Frustrated array of π junctions on the face-centred cubic lattice: moment bootstrap

On the infinite face-centred cubic lattice, each site has a phase θ and an integer charge n = −i∂/∂θ. A site has 12 neighbours. With θ_ij = θ_i − θ_j,
H = ½ Σ n_i² + 0.2 Σ_⟨ij⟩ cos θ_ij.
Bound the ground-state energy per site, e.

Bounds and proved ranges are rounded outwards (lower ends down, upper ends up). Gaps come from the rounded bounds.

A first lower bound is an uncertainty relation. Let C + iS = −0.2 Σ_j exp i(θ − θ_j) around a site, so that C² + S² ≤ 5.76. For A = n − i(0.4)S, A†A ≥ 0 reads n² ≥ 0.4C − 0.16S². A site's energy is at least ½n² − ½C ≥ 0.08C² − 0.3C − 0.4608, so e ≥ −0.74205.

Trial states give the upper bounds −0.0331 from a mean-field product with |⟨exp iθ⟩| = 0.60; −0.0412 from a product of clusters of 4 sites.

The bootstrap works with the moments of a large periodic lattice's ground state, which stays a ground state when averaged over the space group, complex conjugation, the global phase and (θ, n) → (−θ, −n). Let 1 be a neighbour of site 0, with a prime for another such neighbour, and average over the choices. Products are Weyl-ordered. Then
e = ½⟨n²⟩ + 1.2⟨cos(θ₀ − θ₁)⟩.
Minimizing this under constraints that the ground state obeys gives a lower bound. For any operators O, the matrix ⟨O†O′⟩ is positive (positivity), and ⟨[H, O]⟩ = 0 (stationarity). As no O can lower the energy, the matrix G(O, O′) = ½⟨O†[H, O′] + O′†[H, O]⟩ is positive too (stability). For example,
⟨[H, n₀ exp i(θ₀ − θ₁)]⟩ = 0.1 + 1.1⟨cos(θ₁ − θ₁′)⟩ − ⟨n₀n₁ cos(θ₀ − θ₁)⟩ + ⟨n₀² cos(θ₀ − θ₁)⟩ − 0.1⟨cos(2θ₀ − 2θ₁)⟩ − 1.1⟨cos(2θ₀ − θ₁ − θ₁′)⟩ = 0
G(n, n) = −1.2⟨cos(θ₀ − θ₁)⟩
G(exp(iθ), exp(iθ)) = 1/2
G(n exp(iθ), n exp(iθ)) = 1/8 + (3/2)⟨n²⟩ − 1.2⟨cos(θ₀ − θ₁)⟩
G(exp(iθ), n exp(iθ)) = 1/4 + ⟨n²⟩

The first rung is positivity for the operators 1, n₀, and n_j and exp ±iθ_0j for the 12 neighbours j of site 0. Later rungs add stationarity and stability, which grow with the moments in use, and these groups of operators (not counting any that the first rung has):
phases (13 operators): exp iθ within one step
doubles (24 operators): exp 2iθ_ij on bonds at site 0
kicks (74 operators): exp iθ_i times 1, n_i, n_j or exp iθ_ij on the same bonds
currents (48 operators): n_i exp ±iθ_ij there
Each dual certificate is checked in interval arithmetic. Its residual is controlled by a priori bounds from ⟨n²⟩ ≤ 2.5, which holds because e is at most the energy of n = 0.

Each row keeps the earlier constraints. Where there was a choice, the first column shows the gap that each candidate would leave, and the best was taken. Gaps to −0.0412 are relative to the best trial state's gain over the state n = 0, which is 0.0412.
gap if added | added | moments | largest matrix | e ≥ | gap | seconds (other candidates excluded)
– | first rung | 14 | 38 | −0.2121 | 415% | 0.02
phases 415%, doubles 415%, kicks 226%, currents 228%, stationarity 415%, stability 415% | kicks | 44 | 74 | −0.1344 | 226% | 0.07
phases 226%, doubles 226%, currents 226%, stationarity 223%, stability 226% | stationarity | 44 | 74 | −0.1332 | 223% | 0.09
phases 223%, doubles 223%, currents 217%, stability 217% | currents | 58 | 86 | −0.1308 | 217% | 0.2
phases 217%, doubles 215%, stability 208% | stability | 258 | 86 | −0.1269 | 208% | 2
phases 208%, doubles 206% | doubles | 354 | 110 | −0.1259 | 206% | 3
– | phases | 354 | 110 | −0.1259 | 206% | 3
The last rung has 34 stationarity equations. Its gap is 215% without stability, 214% without currents, 213% without stationarity, 208% without kicks, 208% without doubles and still 206% without phases.

Some optimal moments of the first and last rungs follow. They are uncertified, and quantities at an optimum use their unrounded values. Extremizing a moment on the last rung, with the energy held below the best trial state's, proves a range for it. A dash marks a first-rung moment that isn't in e.
moment | first rung | last rung | proved range
⟨n²⟩ | 0.14 | 0.19 | 0.04 to 0.46
⟨cos(θ₀ − θ₁)⟩ | −0.23 | −0.19 | −0.23 to −0.06
⟨n₀n₁⟩ | – | −0.02 | −0.11 to 0.19
⟨cos(2θ₀ − 2θ₁)⟩ | – | 0.06 | −0.15 to 0.19
At the last optimum, G(exp(iθ), n exp(iθ))² ≤ G(exp(iθ), exp(iθ)) G(n exp(iθ), n exp(iθ)) reads 0.445² ≤ 0.500 × 0.641. In all, −0.1259 ≤ e ≤ −0.0412. Fitted to the last rung's moments, the operator A ≈ n₀ + 0.17i Σ_j sin θ_0j − 0.0082i Σ_j sin 2θ_0j has ⟨A†A⟩ = 5.0×10⁻⁶ before rounding, against 0.19 for its first term alone, so its square is a nearly tight constraint.

With kicks, stationarity, currents, stability and doubles added, at other Josephson couplings:
factor | e ≥ | trial state's e | ⟨n²⟩
1/4 | −0.0082 | −0.0017 | 0.008 to 0.054
1/2 | −0.036 | −0.006 | 0.02 to 0.20
2 | −0.38 | −0.24 | 0.14 to 0.66
4 | −0.96 | −0.78 | 0.36 to 0.90